# Selected configuration interaction with a rigorous bound on everything left out: 6 electrons in 5 orbitals of 2-azabutadiene

2-azabutadiene (C₃H₅N, SMILES C=CN=C, with its heavy atoms numbered from the left). Bond lengths in Å: C1–C2 1.33; C1–H6 1.08. We keep 6 electrons in 5 localized RHF/6-31G orbitals, and freeze the other 24. Filled in the mean field: 1 = σ(C1–H6), 2 = sp(N), 3 = π(C1–C2). Empty: 4 = π*(C1–C2), 5 = σ*(C1–H6). The exchange integrals (pq|pq) listed below are rounded up, to keep the repulsion positive.

H = Σ h_pq E_pq + ½ Σ (pq|rs) (E_pq E_rs − δ_qr E_ps), where E_pq = a†_p↑ a_q↑ + a†_p↓ a_q↓. It is defined by these rounded integrals, in millihartree, with h_pq = h_qp and (pq|rs) = (qp|rs) = (rs|pq). Any others are zero.
h11 = −2481, h22 = −2112, h33 = −2053, h44 = −1803, h55 = −1567, h12 = 7, h13 = 4, h14 = 1, h15 = −160, h23 = 41, h24 = −6, h34 = −94, h45 = −2
(11|11) = 689, (11|22) = 190, (11|33) = 374, (11|44) = 384, (11|55) = 643, (22|22) = 732, (22|33) = 247, (22|44) = 281, (22|55) = 187, (33|33) = 446, (33|44) = 457, (33|55) = 372, (44|44) = 492, (44|55) = 384, (55|55) = 649
(12|12) = 1, (13|13) = 20, (14|14) = 24, (15|15) = 159, (23|23) = 4, (24|24) = 20, (25|25) = 1, (34|34) = 135, (35|35) = 13, (45|45) = 17
(11|12) = −2, (11|13) = −2, (11|15) = 2, (11|23) = 14, (11|24) = 25, (11|25) = −2, (11|34) = 109, (11|35) = 1, (11|45) = 1, (22|12) = 3, (22|13) = −1, (22|14) = −1, (22|15) = 11, (22|23) = −8, (22|24) = −78, (22|25) = 5, (22|34) = −52, (22|45) = −2, (33|12) = −1, (33|15) = 75, (33|23) = −1, (33|24) = 28, (33|25) = −1, (33|34) = 2, (33|45) = 1, (44|12) = −1, (44|15) = 83, (44|23) = −4, (44|24) = 27, (44|25) = −1, (44|34) = −14, (44|45) = 1, (55|12) = −2, (55|13) = −2, (55|15) = −11, (55|23) = 13, (55|24) = 25, (55|25) = −2, (55|34) = 106, (55|35) = 1, (55|45) = 1
(12|13) = 3, (12|14) = 3, (12|15) = −1, (12|35) = 2, (12|45) = 2, (13|14) = 21, (13|24) = 1, (13|25) = 2, (13|34) = −1, (13|35) = 13, (13|45) = 15, (14|24) = 1, (14|25) = 2, (14|35) = 15, (14|45) = 17, (15|23) = 4, (15|24) = 9, (15|25) = −1, (15|34) = 35, (15|35) = −1, (15|45) = 1, (23|34) = 19, (24|25) = −1, (24|34) = 4, (24|45) = 1, (25|34) = −1, (25|35) = 2, (25|45) = 2, (34|45) = 1, (35|45) = 14

Proved bounds are rounded outwards, and the gaps between them come from the printed numbers. Means, estimates and other approximate numbers below are rounded one at a time, so a list of them can miss its exact total in the last digit, and one that shows as zero may just be small.

Let E be the lowest energy of 6 electrons with total spin 0. Diagonalizing H among a few configurations gives an upper bound, and second-order perturbation theory estimates what the others add. The aim is to turn that estimate into a lower bound, without using any matrix element between two of the others. Write n1 = E_11, T12 = E_12 + E_21 and so on.

## A cheap bound that depends only on the occupations

Let δn = n − (2, 2, 2, 0, 0), and let X_pq be δn_p for p = q and T_pq for p < q. Let W = ½ Σ (pq|rs) X_pq X_rs, summed over p ≤ q and r ≤ s. Then H − W is a one-electron operator, which is h plus the mean field's Hartree potential, less its Hartree energy and the self-interaction ½ Σ (pr|rq) E_pq:
H − W = −8583 − 421.5 δn1 − 153 δn2 − 228 δn3 + 97 δn4 + 417.5 δn5 + 6.5 T12 − 0.5 T13 − T14 + 5.5 T15 + 51 T23 − 42.5 T24 + 2.5 T25 + 12.5 T34 + T35 − 2.5 T45
Completing the square on each T in W leaves a screened repulsion between the δn alone. Rounded, with its diagonal lowered until an exact Cholesky factorization shows that W − W′ is a sum of squares, it is
W′ = 272.5 δn1² + 161 δn2² + 188.5 δn3² + 205.5 δn4² + 250 δn5² + 365 δn1 δn2 + 353 δn1 δn3 + 379 δn1 δn4 + 498 δn1 δn5 + 336 δn2 δn3 + 355 δn2 δn4 + 366 δn2 δn5 + 385 δn3 δn4 + 356 δn3 δn5 + 385 δn4 δn5
Squaring a_p ± a_q and its adjoint shows that ±T_pq is at most n_p + n_q, at most 4 − n_p − n_q, and so at most 2. Bound each T in H − W by the first of these if the mean field puts fewer than two electrons in p and q, by the second if it puts more, and otherwise by 2. Then H ≥ M, where
M = −8713 − 414.5 δn1 − 95.5 δn2 − 176.5 δn3 + 94.5 δn4 + 415 δn5 + W′

From here on, write the occupations in a row, and measure energies from that of the mean-field determinant 22200, which is −8231. M is −482 there, so it is a poor bound by itself. But it is positive for most occupations, and only four of the 45 ways to occupy the orbitals with this spin have M ≤ 0:
22200: −482, 22110: −202, 21210: −280.5, 20220: −56

## Completing the square on the coupling

Let P project on some chosen occupations, with all their spin couplings, and Q on the rest. Take an energy L below the M of all the rest, and let D = Q (M − L) Q and C = Q H P. Then
H − L = (D + C)† D⁻¹ (D + C) + Q (H − M) Q + [P (H − L) P − C† D⁻¹ C].
The first two terms are nonnegative, so E ≥ L whenever the small matrix in brackets is. That matrix is second-order perturbation theory, with M in its denominators in place of the true energies. In each round below, the matrix in brackets was checked to be positive in exact arithmetic, and the upper bound, which is the lowest eigenvalue of PHP rounded up, was checked too. We stop if the two bounds differ by less than 1 millihartree plus 12% of the upper bound's size. Start with P as the occupations just listed.

## Round 1

P has four states. The upper bound is −0.2, and the highest L that works is −112.8. The lowest eigenvector x of the matrix in brackets has its main weights of about 1.00 on 22200.
For the main occupations outside P, the table shows the length v of the part of Hx that has them, the mean energy H̄ of that part, and how much it lowers the energy of x in perturbation theory and in the bound. The table has up to ten of them, those for which its last column is largest.

| occupations | v | H̄ | M | v²/(H̄ − L) | v²/(M − L) |
| --- | --- | --- | --- | --- | --- |
| 22101 | 2.9 | 707 | 192 | 0.0 | 0.0 |
| 22020 | 136.1 | 682 | 96 | 23.3 | 88.7 |
| 22002 | 12.4 | 1739 | 1031 | 0.1 | 0.1 |
| 21120 | 6.2 | 846 | 6.5 | 0.0 | 0.3 |
| 21111 | 2.0 | 1437 | 363.5 | 0.0 | 0.0 |
| 12111 | 60.6 | 1396 | 655 | 2.4 | 4.8 |
| 11211 | 14.3 | 1545 | 578.5 | 0.1 | 0.3 |
| 02220 | 25.0 | 1587 | 932 | 0.4 | 0.6 |
| 02202 | 158.9 | 1782 | 1275 | 13.3 | 18.2 |
| 02112 | 4.9 | 2250 | 1561 | 0.0 | 0.0 |

Summed over everything outside P, with unrounded values, the energy of x is lowered by about 39.7 in perturbation theory and by 113.1 in the bound.
In the table, the difference is largest for 22020, so move that into P.

## Round 2

P has five states. The upper bound is −26.0, and the highest L that works is −56.5. The lowest eigenvector x of the matrix in brackets has its main weights of about 0.95 on 22200 and 0.04 on 22020.

| occupations | v | H̄ | M | v²/(H̄ − L) | v²/(M − L) |
| --- | --- | --- | --- | --- | --- |
| 22101 | 2.5 | 707 | 192 | 0.0 | 0.0 |
| 22002 | 8.6 | 1739 | 1031 | 0.0 | 0.1 |
| 21120 | 22.8 | 846 | 6.5 | 0.6 | 8.3 |
| 12111 | 51.8 | 1310 | 655 | 2.0 | 3.8 |
| 12021 | 5.2 | 1710 | 956 | 0.0 | 0.0 |
| 11211 | 18.0 | 1544 | 578.5 | 0.2 | 0.5 |
| 10221 | 4.9 | 2723 | 808 | 0.0 | 0.0 |
| 02220 | 19.8 | 1587 | 932 | 0.2 | 0.4 |
| 02202 | 155.3 | 1782 | 1275 | 13.1 | 18.1 |
| 02022 | 33.5 | 2472 | 1865 | 0.4 | 0.6 |

Summed over everything outside P, with unrounded values, the energy of x is lowered by about 16.6 in perturbation theory and by 31.9 in the bound.
In the table, the difference is largest for 21120, 12111 and 02202, so move those into P.

## Round 3

P has nine states. The upper bound is −41.8, and the highest L that works is −43.8. The lowest eigenvector x of the matrix in brackets has its main weights of about 0.95 on 22200 and 0.04 on 22020.

Summed over everything outside P, with unrounded values, the energy of x is lowered by about 1.2 in perturbation theory and by 1.9 in the bound.
The two bounds are now close, so stop here.

## Result

So −8274.8 ≤ E ≤ −8272.8 is proved for this Hamiltonian. The window is 2.0 millihartree wide, against the 41.8 by which the upper bound lies below the mean-field determinant. Diagonalizing in floating point gives E ≈ −8274.1, which isn't part of the proof.

# The same method for one C≡C bond of the molecule C#CSCC

The molecule C₄H₆S (SMILES C#CSCC, with its heavy atoms numbered from the left). Bond lengths in Å: C1–C2 1.20. We keep 6 electrons in 6 localized RHF/6-31G orbitals, and freeze the other 40. Filled in the mean field: 1 = σ(C1–C2), 2 = π(C1–C2), 3 = π′(C1–C2). Empty: 4 = π*(C1–C2), 5 = π*′(C1–C2), 6 = σ*(C1–C2). The exchange integrals (pq|pq) listed below are rounded up, to keep the repulsion positive.

H = Σ h_pq E_pq + ½ Σ (pq|rs) (E_pq E_rs − δ_qr E_ps), where E_pq = a†_p↑ a_q↑ + a†_p↓ a_q↓. It is defined by these rounded integrals, in millihartree, with h_pq = h_qp and (pq|rs) = (qp|rs) = (rs|pq). Any others are zero.
h11 = −3778, h22 = −2746, h33 = −2753, h44 = −2447, h55 = −2409, h66 = −2163, h12 = −3, h14 = 1, h15 = 1, h16 = 6, h24 = 18, h25 = −1, h26 = −2, h34 = −1, h35 = 29, h36 = −1, h45 = −1
(11|11) = 758, (11|22) = 537, (11|33) = 540, (11|44) = 536, (11|55) = 530, (11|66) = 724, (22|22) = 475, (22|33) = 438, (22|44) = 483, (22|55) = 443, (22|66) = 538, (33|33) = 480, (33|44) = 451, (33|55) = 480, (33|66) = 541, (44|44) = 517, (44|55) = 469, (44|66) = 561, (55|55) = 505, (55|66) = 554, (66|66) = 743
(12|12) = 80, (13|13) = 81, (14|14) = 32, (15|15) = 31, (16|16) = 137, (23|23) = 20, (24|24) = 139, (25|25) = 14, (26|26) = 33, (34|34) = 15, (35|35) = 137, (36|36) = 34, (45|45) = 20, (46|46) = 50, (56|56) = 50
(11|12) = 1, (11|24) = −5, (11|26) = 1, (11|35) = −7, (22|12) = 1, (22|16) = −7, (22|24) = −13, (22|26) = 1, (22|35) = −11, (22|46) = 1, (33|12) = 1, (33|16) = 4, (33|24) = 2, (33|35) = 2, (44|12) = 1, (44|16) = 4, (44|24) = 3, (44|35) = 3, (44|46) = 1, (55|12) = 1, (55|16) = −9, (55|24) = −12, (55|35) = −14, (66|12) = 1, (66|16) = 1, (66|24) = −5, (66|35) = −6, (66|46) = 1
(12|24) = 1, (12|26) = −3, (12|46) = 58, (13|15) = −3, (13|25) = 1, (13|36) = 2, (13|56) = 58, (14|26) = 31, (14|46) = 1, (15|36) = 31, (15|56) = −4, (16|24) = 104, (16|26) = 1, (16|35) = 104, (16|45) = 1, (23|25) = −1, (23|34) = 1, (23|45) = 18, (24|26) = 1, (24|35) = 110, (24|45) = 1, (25|34) = 14, (25|45) = −1, (26|46) = −1, (34|45) = 1, (35|45) = 1, (36|56) = −1

Let E be the lowest energy of 6 electrons with total spin 0.

## A cheap bound that depends only on the occupations

Let δn = n − (2, 2, 2, 0, 0, 0), and let X_pq be δn_p for p = q and T_pq for p < q. Let W = ½ Σ (pq|rs) X_pq X_rs, summed over p ≤ q and r ≤ s. Then H − W is a one-electron operator, which is h plus the mean field's Hartree potential, less its Hartree energy and the self-interaction ½ Σ (pr|rq) E_pq:
H − W = −11715 − 667.5 δn1 − 226.5 δn2 − 220.5 δn3 + 106.5 δn4 + 118.5 δn5 + 919.5 δn6 + 1.5 T12 + 0.5 T14 + T15 + 1.5 T16 − 8.5 T24 − 1.5 T25 + 1.5 T26 − 1.5 T34 + 5 T35 − T36 − T45 + 0.5 T46
Completing the square on each T in W leaves a screened repulsion between the δn alone. Rounded, with its diagonal lowered until an exact Cholesky factorization shows that W − W′ is a sum of squares, it is
W′ = 378 δn1² + 236 δn2² + 239.5 δn3² + 258 δn4² + 251 δn5² + 370.5 δn6² + 536 δn1 δn2 + 540 δn1 δn3 + 536 δn1 δn4 + 529 δn1 δn5 + 723 δn1 δn6 + 438 δn2 δn3 + 483 δn2 δn4 + 442 δn2 δn5 + 537 δn2 δn6 + 451 δn3 δn4 + 480 δn3 δn5 + 541 δn3 δn6 + 469 δn4 δn5 + 561 δn4 δn6 + 553 δn5 δn6
Squaring a_p ± a_q and its adjoint shows that ±T_pq is at most n_p + n_q, at most 4 − n_p − n_q, and so at most 2. Bound each T in H − W by the first of these if the mean field puts fewer than two electrons in p and q, by the second if it puts more, and otherwise by 2. Then H ≥ M, where
M = −11759 − 666 δn1 − 225 δn2 − 220.5 δn3 + 105 δn4 + 117.5 δn5 + 919 δn6 + W′

From here on, write the occupations in a row, and measure energies from that of the mean-field determinant 222000, which is −11143. M is −616 there, so it is a poor bound by itself. But it is positive for most occupations, and only five of the 141 ways to occupy the orbitals with this spin have M ≤ 0:
222000: −616, 221100: −244, 221010: −267.5, 212100: −275, 212010: −228.5

## Completing the square on the coupling

In each round below, the matrix in brackets was checked to be positive in exact arithmetic, and the upper bound, which is the lowest eigenvalue of PHP rounded up, was checked too. Start with P as the occupations just listed.

## Round 1

P has five states. The upper bound is 0.0, and the highest L that works is −274.8. The lowest eigenvector x of the matrix in brackets has its main weights of about 1.00 on 222000.

| occupations | v | H̄ | M | v²/(H̄ − L) | v²/(M − L) |
| --- | --- | --- | --- | --- | --- |
| 220020 | 137.7 | 805 | 102 | 17.6 | 50.3 |
| 220002 | 34.0 | 2441 | 1939 | 0.4 | 0.5 |
| 211110 | 208.6 | 1053 | 87.5 | 32.8 | 120.1 |
| 202200 | 139.6 | 794 | 88 | 18.2 | 53.7 |
| 202002 | 32.9 | 2452 | 1950 | 0.4 | 0.5 |
| 121011 | 185.2 | 2335 | 1366 | 13.1 | 20.9 |
| 112101 | 185.3 | 2332 | 1359.5 | 13.2 | 21.0 |
| 022200 | 32.0 | 1863 | 1326 | 0.5 | 0.6 |
| 022020 | 30.8 | 1889 | 1351 | 0.4 | 0.6 |
| 022002 | 136.8 | 3411 | 2656 | 5.1 | 6.4 |

Summed over everything outside P, with unrounded values, the energy of x is lowered by about 102.2 in perturbation theory and by 275.6 in the bound.
In the table, the difference is largest for 220020, 211110 and 202200, so move those into P.

## Round 2

P has nine states. The upper bound is −65.2, and the highest L that works is −111.1. The lowest eigenvector x of the matrix in brackets has its main weights of about 0.95 on 222000, 0.02 on 211110 and 0.02 on 202200.

| occupations | v | H̄ | M | v²/(H̄ − L) | v²/(M − L) |
| --- | --- | --- | --- | --- | --- |
| 220200 | 14.0 | 673 | 221 | 0.2 | 0.6 |
| 220002 | 27.1 | 2441 | 1939 | 0.3 | 0.4 |
| 202020 | 13.1 | 708 | 249 | 0.2 | 0.5 |
| 202002 | 25.9 | 2452 | 1950 | 0.3 | 0.3 |
| 200220 | 61.2 | 1629 | 862 | 2.2 | 3.8 |
| 121011 | 151.7 | 2308 | 1366 | 9.5 | 15.6 |
| 112101 | 151.5 | 2303 | 1359.5 | 9.5 | 15.6 |
| 110121 | 44.5 | 3139 | 2151.5 | 0.6 | 0.9 |
| 101211 | 45.1 | 3134 | 2146 | 0.6 | 0.9 |
| 022002 | 133.5 | 3411 | 2656 | 5.1 | 6.4 |

Summed over everything outside P, with unrounded values, the energy of x is lowered by about 29.2 in perturbation theory and by 46.0 in the bound.
In the table, the difference is largest for 200220, 121011, 112101 and 022002, so move those into P.

## Round 3

P has 15 states. The upper bound is −89.8, and the highest L that works is −97.3. The lowest eigenvector x of the matrix in brackets has its main weights of about 0.94 on 222000, 0.02 on 220020, 0.02 on 211110 and 0.02 on 202200.

Summed over everything outside P, with unrounded values, the energy of x is lowered by about 5.2 in perturbation theory and by 7.6 in the bound.
The two bounds are now close, so stop here.

## Result

So −11240.3 ≤ E ≤ −11232.8 is proved for this Hamiltonian. The window is 7.5 millihartree wide, against the 89.8 by which the upper bound lies below the mean-field determinant. Diagonalizing in floating point gives E ≈ −11237.5, which isn't part of the proof.

# The same method for one C≡C bond of the molecule C#CSCC with its C1–C2 bond stretched to 1.40 Å

The molecule C₄H₆S (SMILES C#CSCC, with its heavy atoms numbered from the left), with its C1–C2 bond stretched from 1.20 to 1.40 Å. We keep 6 electrons in 6 localized RHF/6-31G orbitals, and freeze the other 40. Filled in the mean field: 1 = σ(C1–C2), 2 = π(C1–C2), 3 = π′(C1–C2). Empty: 4 = π*(C1–C2), 5 = π*′(C1–C2), 6 = σ*(C1–C2). The exchange integrals (pq|pq) listed below are rounded up, to keep the repulsion positive.

H = Σ h_pq E_pq + ½ Σ (pq|rs) (E_pq E_rs − δ_qr E_ps), where E_pq = a†_p↑ a_q↑ + a†_p↓ a_q↓. It is defined by these rounded integrals, in millihartree, with h_pq = h_qp and (pq|rs) = (qp|rs) = (rs|pq). Any others are zero.
h11 = −3442, h22 = −2539, h33 = −2542, h44 = −2359, h55 = −2314, h66 = −2343, h12 = −4, h14 = 1, h15 = 1, h16 = 7, h23 = −1, h24 = 12, h25 = −1, h26 = −3, h35 = 29, h36 = −1
(11|11) = 699, (11|22) = 495, (11|33) = 498, (11|44) = 502, (11|55) = 495, (11|66) = 681, (22|22) = 443, (22|33) = 407, (22|44) = 454, (22|55) = 418, (22|66) = 502, (33|33) = 448, (33|44) = 426, (33|55) = 449, (33|66) = 506, (44|44) = 494, (44|55) = 444, (44|66) = 531, (55|55) = 480, (55|66) = 522, (66|66) = 710
(12|12) = 67, (13|13) = 68, (14|14) = 30, (15|15) = 30, (16|16) = 150, (23|23) = 18, (24|24) = 141, (25|25) = 14, (26|26) = 31, (34|34) = 15, (35|35) = 138, (36|36) = 31, (45|45) = 19, (46|46) = 47, (56|56) = 46
(11|12) = 2, (11|16) = −2, (11|24) = −5, (11|26) = 1, (11|35) = −8, (11|46) = 1, (22|12) = 1, (22|14) = 1, (22|16) = −15, (22|24) = −21, (22|26) = 1, (22|35) = −17, (22|46) = 1, (33|12) = 1, (33|16) = 12, (33|24) = 11, (33|35) = 14, (33|46) = 1, (44|12) = 2, (44|16) = 12, (44|24) = 12, (44|35) = 11, (44|46) = 1, (55|12) = 1, (55|16) = −18, (55|24) = −21, (55|35) = −23, (55|46) = 1, (66|12) = 2, (66|14) = −1, (66|16) = 1, (66|24) = −4, (66|26) = 1, (66|35) = −4, (66|46) = 1
(12|16) = 1, (12|24) = 1, (12|26) = −5, (12|35) = 1, (12|46) = 51, (13|15) = −5, (13|25) = 1, (13|36) = 4, (13|56) = 51, (14|26) = 29, (14|46) = 3, (15|36) = 29, (15|56) = −7, (16|24) = 110, (16|26) = 1, (16|35) = 109, (16|45) = 1, (16|46) = −1, (23|25) = −2, (23|34) = 2, (23|45) = 16, (24|26) = 1, (24|35) = 112, (24|45) = 1, (25|34) = 13, (25|45) = −2, (25|56) = 1, (26|35) = 1, (26|46) = −1, (34|45) = 2, (35|45) = 1

Let E be the lowest energy of 6 electrons with total spin 0.

## A cheap bound that depends only on the occupations

Let δn = n − (2, 2, 2, 0, 0, 0), and let X_pq be δn_p for p = q and T_pq for p < q. Let W = ½ Σ (pq|rs) X_pq X_rs, summed over p ≤ q and r ≤ s. Then H − W is a one-electron operator, which is h plus the mean field's Hartree potential, less its Hartree energy and the self-interaction ½ Σ (pr|rq) E_pq:
H − W = −10742 − 580 δn1 − 206 δn2 − 195 δn3 + 32 δn4 + 46.5 δn5 + 527.5 δn6 + 2 T12 + 3 T14 + T15 − T23 − 13 T24 − 1.5 T25 − T26 − 0.5 T34 + 14 T35 − T36 + 4.5 T46
Completing the square on each T in W leaves a screened repulsion between the δn alone. Rounded, with its diagonal lowered until an exact Cholesky factorization shows that W − W′ is a sum of squares, it is
W′ = 348 δn1² + 219 δn2² + 222.5 δn3² + 245.5 δn4² + 237 δn5² + 353 δn6² + 494 δn1 δn2 + 499 δn1 δn3 + 502 δn1 δn4 + 494 δn1 δn5 + 679 δn1 δn6 + 409 δn2 δn3 + 456 δn2 δn4 + 415 δn2 δn5 + 501 δn2 δn6 + 425 δn3 δn4 + 451 δn3 δn5 + 506 δn3 δn6 + 446 δn4 δn5 + 531 δn4 δn6 + 521 δn5 δn6
Squaring a_p ± a_q and its adjoint shows that ±T_pq is at most n_p + n_q, at most 4 − n_p − n_q, and so at most 2. Bound each T in H − W by the first of these if the mean field puts fewer than two electrons in p and q, by the second if it puts more, and otherwise by 2. Then H ≥ M, where
M = −10812 − 578 δn1 − 203 δn2 − 194 δn3 + 27.5 δn4 + 46.5 δn5 + 523 δn6 + W′

From here on, write the occupations in a row, and measure energies from that of the mean-field determinant 222000, which is −10162. M is −650 there, so it is a poor bound by itself. But it is positive for most occupations, and only 13 of the 141 ways to occupy the orbitals with this spin have M ≤ 0:
222000: −650, 221100: −385.5, 221010: −401, 220200: −35, 220110: −121.5, 220020: −135, 212100: −411, 212010: −359.5, 211200: −127.5, 211110: −147, 211020: −93.5, 202200: −155, 202110: −107.5

## Completing the square on the coupling

In each round below, the matrix in brackets was checked to be positive in exact arithmetic, and the upper bound, which is the lowest eigenvalue of PHP rounded up, was checked too. Start with P as the occupations just listed.

## Round 1

P has 14 states. The upper bound is −80.5, and the highest L that works is −160.0. The lowest eigenvector x of the matrix in brackets has its main weights of about 0.92 on 222000, 0.02 on 220020, 0.02 on 211110 and 0.02 on 202200.

| occupations | v | H̄ | M | v²/(H̄ − L) | v²/(M − L) |
| --- | --- | --- | --- | --- | --- |
| 220002 | 21.7 | 1582 | 1062 | 0.3 | 0.4 |
| 210120 | 12.0 | 1034 | 134 | 0.1 | 0.5 |
| 202020 | 11.8 | 489 | 13 | 0.2 | 0.8 |
| 202002 | 22.3 | 1607 | 1086 | 0.3 | 0.4 |
| 200220 | 73.9 | 1211 | 420 | 4.0 | 9.4 |
| 121011 | 150.2 | 1709 | 742 | 12.1 | 25.0 |
| 112101 | 151.4 | 1711 | 734 | 12.3 | 25.6 |
| 110121 | 55.8 | 2351 | 1319 | 1.2 | 2.1 |
| 101211 | 56.3 | 2347 | 1311 | 1.3 | 2.2 |
| 022002 | 144.1 | 2415 | 1640 | 8.1 | 11.5 |

Summed over everything outside P, with unrounded values, the energy of x is lowered by about 40.8 in perturbation theory and by 79.7 in the bound.
In the table, the difference is largest for 200220, 121011, 112101 and 022002, so move those into P.

## Round 2

P has 20 states. The upper bound is −114.4, and the highest L that works is −129.5. The lowest eigenvector x of the matrix in brackets has its main weights of about 0.90 on 222000, 0.02 on 220020, 0.03 on 211110 and 0.03 on 202200.

| occupations | v | H̄ | M | v²/(H̄ − L) | v²/(M − L) |
| --- | --- | --- | --- | --- | --- |
| 220002 | 25.2 | 1582 | 1062 | 0.4 | 0.5 |
| 202020 | 12.7 | 489 | 13 | 0.3 | 1.1 |
| 202002 | 25.7 | 1607 | 1086 | 0.4 | 0.5 |
| 201210 | 12.2 | 1026 | 124 | 0.1 | 0.6 |
| 110121 | 78.7 | 2342 | 1319 | 2.5 | 4.3 |
| 101211 | 80.2 | 2337 | 1311 | 2.6 | 4.5 |
| 022020 | 22.6 | 1499 | 963 | 0.3 | 0.5 |
| 020022 | 46.7 | 2989 | 2235 | 0.7 | 0.9 |
| 011112 | 63.0 | 3215 | 2227 | 1.2 | 1.7 |
| 002202 | 47.9 | 2992 | 2223 | 0.7 | 1.0 |

Summed over everything outside P, with unrounded values, the energy of x is lowered by about 9.7 in perturbation theory and by 16.6 in the bound.
In the table, the difference is largest for 202020, 201210, 110121, 101211 and 011112, so move those into P.

## Round 3

P has 28 states. The upper bound is −119.4, and the highest L that works is −123.9. The lowest eigenvector x of the matrix in brackets has its main weights of about 0.90 on 222000, 0.03 on 220020, 0.03 on 211110 and 0.03 on 202200.

Summed over everything outside P, with unrounded values, the energy of x is lowered by about 3.1 in perturbation theory and by 5.6 in the bound.
The two bounds are now close, so stop here.

## Result

So −10285.9 ≤ E ≤ −10281.4 is proved for this Hamiltonian. The window is 4.5 millihartree wide, against the 119.4 by which the upper bound lies below the mean-field determinant. Diagonalizing in floating point gives E ≈ −10284.2, which isn't part of the proof.